Contact wells on a network of wires

(a) A network has the vertices A, B, C, D, wires of lengths AB = 1, BC = 1 and AD = 2, and one infinite lead at A, one infinite lead at B and one infinite lead at D. A continuous ψ on it has the energy ∫ψ′² − Σgᵢψ(i)², with g = (1, 2, 1, 3) at the vertices. Enclose the lowest energy E₀.
(b) As in (a), with g = (1, 2, 2, 3).

Bounds are rounded outwards (lower ones down, upper ones up). Gaps and percentages come from the rounded numbers as printed.

(a) At fixed values v on the wells, the least ∫(ψ′² + κ²ψ²) is κv·Mv. A stretch of length L adds coth κL to M's diagonal at both ends and −1/sinh κL between them, and a half-line adds 1. So E₀ ≥ −κ² exactly when κM − diag g ≥ 0, and as no off-diagonal entry is positive it is enough that κ(Mv)ᵢ ≥ gᵢvᵢ for one positive v. Rational e^κ makes M rational.

κ = ln 5 gives (coth, 1/sinh) = (13/12, 5/12) for L = 1 and (313/312, 25/312) for L = 2. With v = (1, 1, 1, 1),
  (101/39) ln 5 ≥ 1, as (Mv)₁ = 321/104 − 5/12 − 25/312 = 101/39
  (7/3) ln 5 ≥ 2, as (Mv)₂ = −5/12 + 19/6 − 5/12 = 7/3
  (2/3) ln 5 ≥ 1, as (Mv)₃ = −5/12 + 13/12 = 2/3
  (25/13) ln 5 ≥ 3, as (Mv)₄ = −25/312 + 625/312 = 25/13
so E₀ ≥ −ln²5 > −2.60.

κ = ln 4 gives (coth, 1/sinh) = (17/15, 8/15) for L = 1 and (257/255, 32/255) for L = 2. Then v = (0, 0, 0, 1) has Mv = (−32/255, 0, 0, 512/255), and κv·Mv = (512/255) ln 4 < 3 = Σgv². So E₀ ≤ −ln²4 < −1.92.

So −2.60 ≤ E₀ ≤ −1.92, a gap of 30% of |E₀|. Numerically (uncertified) E₀ ≈ −2.249. On the same scale the lower bound misses it by 16%, and the upper by 15%.

(b) κ = ln 12 gives (coth, 1/sinh) = (145/143, 24/143) for L = 1 and (20737/20735, 288/20735) for L = 2. With v = (1, 1, 1, 1),
  (5339/1885) ln 12 ≥ 1, as (Mv)₁ = 62497/20735 − 24/143 − 288/20735 = 5339/1885
  (35/13) ln 12 ≥ 2, as (Mv)₂ = −24/143 + 433/143 − 24/143 = 35/13
  (11/13) ln 12 ≥ 2, as (Mv)₃ = −24/143 + 145/143 = 11/13
  (288/145) ln 12 ≥ 3, as (Mv)₄ = −288/20735 + 41472/20735 = 288/145
so E₀ ≥ −ln²12 > −6.18.

κ = ln 8 gives (coth, 1/sinh) = (65/63, 16/63) for L = 1 and (4097/4095, 128/4095) for L = 2. With v = (1, 1, 4, 1),
  (1607/585) ln 8 ≥ 1, as (Mv)₁ = 4139/1365 − 16/63 − 128/4095 = 1607/585
  (113/63) ln 8 ≥ 2, as (Mv)₂ = −16/63 + 193/63 − 64/63 = 113/63
  (244/63) ln 8 ≥ 8, as (Mv)₃ = −16/63 + 260/63 = 244/63
  (128/65) ln 8 ≥ 3, as (Mv)₄ = −128/4095 + 8192/4095 = 128/65
so E₀ ≥ −ln²8 > −4.33.

κ = ln 7 gives (coth, 1/sinh) = (25/24, 7/24) for L = 1 and (1201/1200, 49/1200) for L = 2. Then v = (0, 1, 4, 0) has Mv = (−7/24, 23/12, 31/8, 0), and κv·Mv = (23/12 + 31/2) ln 7 < 2 + 32 = Σgv². So E₀ ≤ −ln²7 < −3.78.

So −4.33 ≤ E₀ ≤ −3.78, a gap of 14% of |E₀|. Numerically (uncertified) E₀ ≈ −3.999. On the same scale the lower bounds −6.18 and −4.33 miss it by 55% and 8.3%, and the upper by 5.5%.